Ising model on the fluorite lattice, with J₁, J₂, Y and h

The infinite fluorite lattice has sites (0,0,0) of type A and (1,1,−1), (1,1,1) of type B, repeated with periods (2,2,0), (2,0,2) and (0,2,2), with metric R² = x² + y² + z². Each site has a spin σ = ±1, and H = Σ J σᵢσⱼ + Σ Y σᵢσⱼσₖσₗ − Σ h σᵢ, counting each pair once, with couplings labelled by symmetry class. Y acts on every image of the rhombus (1,1,−1), (0,0,0), (2,2,0), (1,1,1) (2 per site).

class | R² | example | pairs per site
1 | 3 | (0,0,0) to (1,1,1), A–B | 8/3
2 | 4 | (−1,1,1) to (1,1,1), B–B | 2

Bound the ground-state energy per site, E₀, for (J₁, J₂, Y, h) = (5, 2, 1, 30), (12, 13, −1, 2) and (4, 4, −1, 11).

With spatial averages M = ⟨σ⟩, C = ⟨σᵢσⱼ⟩ and U = ⟨σᵢσⱼσₖσₗ⟩, the energy per site is E = (8/3)J₁C₁ + 2J₂C₂ + 2YU − (1/3)hM_A − (2/3)hM_B. An inequality that holds in every state of a small cluster can be averaged over all the cluster's symmetry images. That makes it a linear constraint on these moments in any configuration, periodic or not. Below, a, b, c, … are the values on a cluster's sites, in order, and brackets give the classes of their pairs. Each step adds a constraint that the last optimum violates, and minimizes E again. The steps were picked from a wider search, with the final certificate known.

For (5, 2, 1, 30), E = −10M_A − 20M_B + (40/3)C₁ + 4C₂ + 2U. Term by term, E ≥ −148/3 at the moments (M_A, M_B, C₁, C₂, U) = (1, 1, −1, −1, −1).
On the pair a (0,0,0), b (1,1,1) [types AB; in class 1], L₁ = ⟨(1−a)(1−b)⟩ = 1 − M_A − M_B + C₁ ≥ 0. It was −2 at the last optimum; now linear programming gives E ≥ −88/3 at (−1, 1, −1, −1, −1).
On (−1,1,1), (1,1,1) [types BB; in class 2], L₂ = ⟨(1−a)(1−b)⟩ = 1 − 2M_B + C₂ ≥ 0. It was −2; now E ≥ −64/3 at (−1, 1, −1, 1, −1).
On the rhombus a (1,1,−1), b (0,0,0), c (2,2,0), d (1,1,1) [types BAAB], add these lines, whose means follow the arrows:
  ab + ac + bd + cd → 4C₁
  2abcd → 2U
Over 2⁴ states the least sum is −2, so L₃ = 1 + 2C₁ + U ≥ 0. It was −2; now E ≥ −18 at (0, 1, 0, 1, −1).
On a (1,1,−1), b (0,0,0), c (2,2,0), d (1,−1,1), e (1,1,1), f (2,0,2) [types BAABBA], add:
  −2(a + d) → −4M_B
  −(ae + de) → −2C₂
  2cf − (bc + bf) → 0, in a further class 3′, with R² = 8
  3(abce + bdef) → 6U
Over 2⁶ states the least sum is −8, so L₄ = 4 − 2M_B − C₂ + 3U ≥ 0. It was −2; now E ≥ −160/9 at (−1/3, 1, −1/3, 1, −1/3).
On a (1,1,−1), b (0,0,0), c (2,2,0), d (1,−1,1), e (−1,1,1), f (1,1,1), g (2,0,2), k (0,2,2) [types BAABBBAA], add:
  b → M_A
  −(a + d + e) → −3M_B
  cf + fg + fk → 3C₁
  −(af + df + ef) → −3C₂
  cg + ck + gk − (bc + bg + bk) → 0, in class 3′
  2(abcf + bdfg + befk) → 6U
Over 2⁸ states the least sum is −8, so L₅ = 8 + M_A − 3M_B + 3C₁ − 3C₂ + 6U ≥ 0. It was −4/3; now E ≥ −53/3 at (−1/2, 1, −1/2, 1, 0).
The certificate is E + 53/3 = (121/12)L₁ + (17/4)L₂ + (3/2)L₃ + (1/12)L₅ + (7/6)(1 − M_B), in which no term is negative. From above, a search of periodic cells suggests σ = −1 only at (0,0,0), (2,2,0), (2,0,2), with periods (4,0,0), (0,4,0), (0,0,4) (12-site cell). Per cell 24 of 32 and 0 of 24 pairs are antiparallel, which matches the optimum, so E₀ = −53/3.
Relative to the ordering energy (a uniformly random configuration’s energy minus this one’s), 53/3, the gap went 179%, 66%, 21%, 1.9%, 0.63%, 0, and dropping one constraint reopens it to 111% (L₁), 47% (L₂), 12% (L₃) or 0.63% (L₅). As C₂ = 1 + L₂ − 2(1 − M_B), and C₂ ≤ 1 always, any configuration within ε of E₀ has 1 − (12/7)ε ≤ C₂ ≤ 1.

For (12, 13, −1, 2), E = −(2/3)M_A − (4/3)M_B + 32C₁ + 26C₂ − 2U. With L₁ to L₅, E ≥ −60 at (0, 0, −1, −1, 1).
On (0,0,0), (−1,1,1), (1,1,1) [types ABB; ab, ac in class 1; bc in 2], ⟨(a+b+c)²⟩ = 3 + 4C₁ + 2C₂ ≥ 1, as the sum is odd, so L₆ = 1 + 2C₁ + C₂ ≥ 0. It was −2; now E ≥ −86/3 at (1, 0, 0, −1, 1).
On the sites of L₃, add:
  −2(b + c) → −4M_A
  −2(a + d) → −4M_B
  ab + ac + bd + cd → 4C₁
  2ad → 2C₂
  −2abcd → −2U
Over 2⁴ states the least sum is −4, so L₇ = 2 − 2M_A − 2M_B + 2C₁ + C₂ − U ≥ 0. It was −2; now E ≥ −28 at (0, 0, 0, −1, 1).
On the sites of L₄, add:
  3(ae + de) → 6C₂
  2cf − (bc + bf) → 0, in class 3′
  −3(abce + bdef) → −6U
Over 2⁶ states the least sum is −8, so L₈ = 4 + 3C₂ − 3U ≥ 0. It was −2; now E ≥ −242/9 at (1/3, 0, 0, −1, 1/3).
On the sites of L₅, add:
  −(b + c + g + k) → −4M_A
  2(af + df + ef) → 6C₂
  cg + ck + gk − (bc + bg + bk) → 0, in class 3′
  −2(abcf + bdfg + befk) → −6U
Over 2⁸ states the least sum is −8, so L₉ = 4 − 2M_A + 3C₂ − 3U ≥ 0. It was −2/3; now E ≥ −80/3 at (0, 0, 0, −1, 1/3).
The certificate is E + 80/3 = (2/3)L₂ + 16L₆ + (1/3)L₈ + (1/3)L₉ + (22/3)(1 + C₂). Take σ = −1 only at (0,0,0), (1,1,1), (1,3,3), with periods (2,0,2), (2,0,−2), (0,4,0) (6-site cell). Per cell 8 of 16 and 12 of 12 pairs are antiparallel, which matches the optimum, so E₀ = −80/3.
Relative to the ordering energy, 80/3, the gap went 125%, 7.5%, 5.0%, 0.83%, 0, and dropping one constraint reopens it to 3.3% (L₂), 79% (L₆), 2.5% (L₈) or 0.83% (L₉). For general couplings the multipliers are h/3 on L₂, 4J₁/3 on L₆, (−4Y − h)/6 on L₈, h/6 on L₉ and (6J₂ + 6Y − 4J₁ − h)/3 on (1 + C₂). Varying J₂ alone, the proof holds for J₂ ≥ 28/3.

For (4, 4, −1, 11), E = −(11/3)M_A − (22/3)M_B + (32/3)C₁ + 8C₂ − 2U. With L₁ to L₉, E ≥ −59/6 at (1/2, 0, 0, −1, 0).
The certificate is E + 59/6 = (23/12)L₂ + (43/12)L₆ + (7/4)L₇ + (1/12)L₉ + (1/2)(1 + C₂). Take σ = −1 only at (0,0,0), (1,1,1), (3,3,1), (3,1,3), (1,3,3), with periods (4,0,0), (0,4,0), (0,0,4) (12-site cell). Per cell 16 of 32 and 24 of 24 pairs are antiparallel, which matches the optimum, so E₀ = −59/6.
Relative to the ordering energy, 59/6, dropping one constraint reopens the gap to 38% (L₂), 48% (L₆), 17% (L₇) or 0.56% (L₉). The simpler choice of σ = −1 only where x + y + z ≡ 3 mod 4 (3-site cell) has moments (1, 0, 0, −1, −1), so the certificate's nonzero term is L₉ = 2, and it lies (1/12)·2 = 1/6 above the lower bound.

The searches whose results were kept took 1 s.